Ground-state bootstrap of an anharmonic well in a magnetic field

A spinless particle of unit mass and charge moves in ℝ², with ħ = 1, in a uniform field B = 4 across the plane. H = ½(p − A)² + V, with A = ½B(−y, x) and
  V = 0.5(x² − 1)² − 0.5x + 0.25y² + 0.5x²y².
Bound the ground energy E₀ on both sides.

Bounds, including those on V and trial energies, are rounded outwards (lower ones down, upper ones up). Widths, growth factors and percentages come from the printed numbers, and keep two significant digits.

Expanded,
  H = 0.5p_x² + 0.5p_y² − 2xp_y + 2yp_x + 0.5x⁴ + 0.5x²y² + x² + 2.25y² − 0.5x + 0.5.
Means are averaged over the symmetry y → −y with complex conjugation. The equations of motion are
  i[H, x] = p_x + 2y
  i[H, y] = p_y − 2x
  i[H, p_x] = 2p_y − 2x³ − xy² − 2x + 0.5
  i[H, p_y] = −2p_x − x²y − 4.5y
and stationarity gives
  O = y: ⟨p_y⟩ − 2⟨x⟩ = 0
  O = p_x: 2⟨p_y⟩ − 2⟨x³⟩ − ⟨xy²⟩ − 2⟨x⟩ + 0.5 = 0
  O = xy: ⟨xp_y⟩ + ⟨yp_x⟩ − 2⟨x²⟩ + 2⟨y²⟩ = 0
  O = xp_x: ⟨p_x²⟩ + 2⟨xp_y⟩ + 2⟨yp_x⟩ − 2⟨x⁴⟩ − ⟨x²y²⟩ − 2⟨x²⟩ + 0.5⟨x⟩ = 0
  O = yp_y: ⟨p_y²⟩ − 2⟨xp_y⟩ − 2⟨yp_x⟩ − ⟨x²y²⟩ − 4.5⟨y²⟩ = 0
No operator lowers the ground energy, so ⟨O†[H, O]⟩ ≥ 0:
  O = x − iy: −⟨xp_y⟩ + ⟨yp_x⟩ + 2⟨x²⟩ + 2⟨y²⟩ + 1 ≥ 0
  O = p_x + ip_y: −2⟨p_x²⟩ − 2⟨p_y²⟩ + 2⟨x³p_y⟩ − ⟨x²yp_x⟩ + ⟨xy²p_y⟩ + 2⟨xp_y⟩ − 4.5⟨yp_x⟩ − 0.5⟨p_y⟩ + 3.5⟨x²⟩ + 0.5⟨y²⟩ + 3.25 ≥ 0
  O = p_x − ip_y: 2⟨p_x²⟩ + 2⟨p_y²⟩ − 2⟨x³p_y⟩ + ⟨x²yp_x⟩ − ⟨xy²p_y⟩ − 2⟨xp_y⟩ + 4.5⟨yp_x⟩ + 0.5⟨p_y⟩ + 3.5⟨x²⟩ + 0.5⟨y²⟩ + 3.25 ≥ 0
  O = p_x − ix: −⟨p_x²⟩ + 2⟨xp_y⟩ − 2⟨yp_x⟩ − 2⟨x⁴⟩ − ⟨x²y²⟩ + ⟨x²⟩ + 0.5⟨y²⟩ + 0.5⟨x⟩ + 1.5 ≥ 0
  O = p_y − iy: −⟨p_y²⟩ + 2⟨xp_y⟩ − 2⟨yp_x⟩ − ⟨x²y²⟩ + 0.5⟨x²⟩ − 4.5⟨y²⟩ + 2.75 ≥ 0
Products of x and p are Weyl-ordered.

The lowest Landau level and V ≥ −0.529, which a sum of squares proves, give E₀ ≥ 1.471. With mixed moments, H equals 1.945 + v†Gv, where the positive pivots of G's Gaussian elimination show that it is a sum of squares:
  v = (p_y, ip_x, ixy, x², iy, x, 1), G = [0.5, −0.459, −0.105, 0, −1.036, −1, 0; −0.459, 0.5, 0, 0.1967, 1, 0.9188, −0.1974; −0.105, 0, 0.5, −0.2411, 0, 0.209, 0.2419; 0, 0.1967, −0.2411, 0.5, 0.1226, 0, −0.5009; −1.036, 1, 0, 0.1226, 2.25, 2.072, −0.123; −1, 0.9188, 0.209, 0, 2.072, 2.0018, −0.0008; 0, −0.1974, 0.2419, −0.5009, −0.123, −0.0008, 0.5098], pivots ≈ 0.50, 0.079, 0.36, 0.0080, 0.0039, 0.0012, 0.0076
So E₀ ≥ 1.945.

By themselves, squares O†O with O above weight 2 add nothing, since their leading terms can't cancel. They count in the rows that impose both ⟨O†O⟩ ≥ 0 and ⟨O†[H, O]⟩ ≥ 0. The weights are 1 for x and y and 2 for each momentum. The table has the least and greatest ⟨H⟩ that the constraints allow, for all O up to a weight, from exactly checked semidefinite duals. The width between them is relative to E₀ − min V ≈ 2.59.

constraints | free moments | lower | upper | width | seconds
squares only | 16 | 1.95 | none | — | 0.06
both, weight 2 | 13 | 1.95 | 2.60 | 0.25 | 0.1
both, weight 3 | 27 | 2.06063 | 2.101 | 0.016 | 0.3
both, weight 4 | 43 | 2.06119459 | 2.061209 | 5.6×10⁻⁶ | 1
both, weight 5 | 70 | 2.06119527 | 2.06119531 | 1.5×10⁻⁸ | 5

A trial state with 46 oscillator states a mode gives E₀ ≤ 2.06119529. With constraints left out at weight 4, each bound's distance from the opposite end of the best interval, [2.06119527, 2.06119529], grows by the factor in brackets:

restriction | lower | upper
momenta appear in no product | 2.038 (×33000) | 2.53 (×34000)
no product of two momenta | 2.0611908 (×6.4) | 2.0666 (×390)
no O above weight 2 mixes variables | 2.06058 (×880) | 2.0684 (×520)
⟨O†[H, O]⟩ ≥ 0 only to weight 3, stationarity kept | 2.06091 (×410) | 2.095 (×2500)
⟨O†O⟩ only to weight 3 | 2.061179 (×23) | 2.0680 (×500)

With ⟨H⟩ at most the trial state's energy, the constraints bound other means, beside uncertified values.

mean of | certified at weight 4 | an optimum with squares only
L = xp_y − yp_x | [1.40031, 1.40035] | 1.55
x² + y² | [1.10697, 1.10699] | 1.24
x | [0.82609, 0.82611] | 0.44
x² − y² | [0.59708, 0.59710] | 0.76
(x² + y²)² | [1.82455, 1.82460] | not fixed

The trial states (x + iy)ᵐ exp(−(x² + y²)/4v) have energies
  m = 0: 0.25/v + 0.5 + 3.25v + 2v² ≤ 2.437 at v = 0.24
  m = 1: 0.5/v − 1.5 + 6.5v + 6v² ≤ 2.487 at v = 0.23
At B = 0, weight 4 and a trial state put the ground energy in [0.94276, 0.94290], so the diamagnetic shift is in [1.118295, 1.118436]. Keeping the zero-field state adds B²⟨x² + y²⟩/8 ≈ 2.31, which is 110% above the shift's upper bound. In other fields, at weight 4:

B | E₀ | ⟨xp_y − yp_x⟩
2 | [1.31908, 1.31928] | [0.4349, 0.4363]
6 | [2.916514, 2.916517] | [2.5235, 2.5236]
8 | [3.826234, 3.826236] | [3.6961, 3.6962]